The quadrupole moment Θ_zz of H₃CCu from density matrices under an energy cap

H₃CCu has C–Cu in that order along the threefold axis z, and one H in the yz plane. It has C–H = 1.10 Å, C–Cu = 1.90 Å and ∠HCCu = 109°. Ĥ is the Coulomb Hamiltonian of 8 electrons (30 more are frozen) in 8 orbitals: 8a₁² 5e⁴ 9a₁² of Hartree–Fock (RHF) in def2-TZVP, and the span of their 4 most occupied MP2 natural virtuals. Its rounded integrals define a finite-basis problem, not the continuum one. Energies are in mEh, with totals counted from E(RHF) = −1678.520 Eh. The Fock levels are 8a₁ −490 (88% on Cu), 5e −469 (51% on Cu), 9a₁ −307 (61% on C), 10a₁ 352 (67% on Cu), 6e 988 and 11a₁ 1453. Percentages are uncertified weights of orbitals on sets of like atoms and, below, of vectors in excitations i → a of the RHF determinant (only the largest are listed).

ψ is the lowest of 924 ¹A′ states (in Cs), and A is the quadrupole moment Θ_zz, ½Σq(3z² − r²) over all charges q, about the centre of nuclear charge (in ea₀²). Operators are projected on these states. Enclose ⟨A⟩ in ψ by semidefinite programs over the 616 elements of the one- and two-electron density matrices, given the electron number N, the spin S and an upper bound U on the energy. Bounds are rounded outwards. Widths are taken from the printed bounds; other table entries, intermediate steps and diagnostics use unrounded values.

The one-electron matrix of A has the rounded eigenvalues −8.72, −6.12 (×2), −3.51, −0.97, −0.95 (×2), 0.92, and the nuclei and frozen electrons add 31.05. Filling the unrounded ones from either end with 4 pairs gives A₋ = −18 ≤ A ≤ A₊ = 27.2. Shell by shell, RHF gives 31.046 (nuclei and frozen electrons) − 2×2.074 (8a₁) − 4×4.710 (5e) − 2×4.164 (9a₁) ≈ −0.27. Every state has ⟨O†O⟩ ≥ 0 for O ~ aa (D), a†a† (Q) and a†a (G), and ⟨O†O + OO†⟩ ≥ 0 for aaa (T1). For O ~ a†a that keep its spin and spatial symmetry, the eigenstate ψ also obeys 16 Brillouin equations ⟨[Ĥ, O]⟩ = 0 (B) and, being the lowest, stability, ⟨[O†, [Ĥ, O]]⟩ ≥ 0 (St). So ⟨A⟩ lies between the extremes of A over all density matrices that pass these tests and have ⟨Ĥ⟩ ≤ U; no gap is needed. With U = −57.53, from full CI, verified dual solutions give these intervals, whose widths are in units of 0.305, the distance from RHF's −0.271 to the uncertified true 0.034:
conditions | largest block | seconds | energy ≥ | ⟨A⟩ | width
D and occupations ≤ 2 | 24 | 0.47 | −3148 | [−14.8, 18.7] | 110
DQ | 24 | 0.57 | −329 | [−5.8, 6.7] | 41
DQG | 40 | 1.1 | −63.2 | [−1.0, 1.1] | 6.9
DQG + B | 40 | 1.1 | −63.2 | [−0.22, 0.35] | 1.9
DQG + T1 | 94 | 3.4 | −59.1 | [−0.5, 0.6] | 3.6
DQG + T1 + B | 94 | 3.4 | −59.1 | [−0.10, 0.20] | 0.98

B removes 73% of the DQG width. It cannot raise the energy bound, since the relaxed set is closed under orbital rotations. T1 takes the distance from that bound to U from 5.67 to 1.57, for which a square-root law predicts a width of 2.1×√(1.57/5.67) ≈ 1.1; it is 1.1. Keeping occupations between 0 and 2, DQG + B gives [−0.27, 0.48] without D, [−0.29, 0.45] without Q and [−2.3, 3.6] without G.

On states of this N and S, with the squares O†O sorted by O's spin, the DQG certificates read, with rounded multipliers, A + 1.0 ⪰ 0.0914(U − Ĥ) + squares, whose mean in ψ includes 41% from singlet G, 34% from triplet G and 9.4% from singlet D; and 1.1 − A ⪰ 0.0931(U − Ĥ) + squares, whose mean in ψ includes 42% from singlet G, 32% from triplet G and 11% from singlet D. DQG's extreme one-electron density matrices (uncertified) differ most in:
element | of A | at the minimum | in ψ | at the maximum
9a₁–10a₁ | 2.83 | −0.080 | 0.032 | 0.145
5e–6e | 2.3 | −0.034 | 0.004 | 0.046
8a₁–10a₁ | 0.31 | −0.014 | −0.046 | −0.079
8a₁–11a₁ | 0.51 | −0.009 | 0.006 | 0.021
The minimum has |⟨[Ĥ, O]⟩| = 120 for the rotation of 9a₁ into 10a₁, and a violated doublet T1 condition, led by a(9a₁) a(9a₁) a(11a₁). The maximum has |⟨[Ĥ, O]⟩| = 120 for the rotation of 9a₁ into 10a₁, and a violated doublet T1 condition, led by a(9a₁) a(9a₁) a(11a₁).

Looser caps give these intervals, beside the extremes over genuine states under the same cap:
cap U | all ¹A′ states (uncertified) | DQG | DQG + B | DQG + B + St
none | – | [−18.0, 27.2] | [−5.1, 17.4] | [−3.0, 10.3]
0 (RHF) | [−3.2, 3.4] | [−3.4, 3.6] | [−0.8, 1.2] | [−0.8, 1.2]
−55.6 (CISD) | [−0.6, 0.6] | [−1.2, 1.3] | [−0.26, 0.40] | [−0.26, 0.40]
−57.53 (full CI) | [−0.004, 0.072] | [−1.0, 1.1] | [−0.22, 0.35] | [−0.22, 0.35]

Under the RHF and CISD caps, DQG + B gives a narrower interval than perfect knowledge of which density matrices belong to states would. With no cap, B and St leave 29% of DQG's interval, and B alone 50%. The RHF value, −0.271, is first excluded by DQG + B, and DQG + T1 + B proves that correlation in this space raises ⟨A⟩ by 0.17 to 0.48 ea₀². The sign of ⟨A⟩ is left open.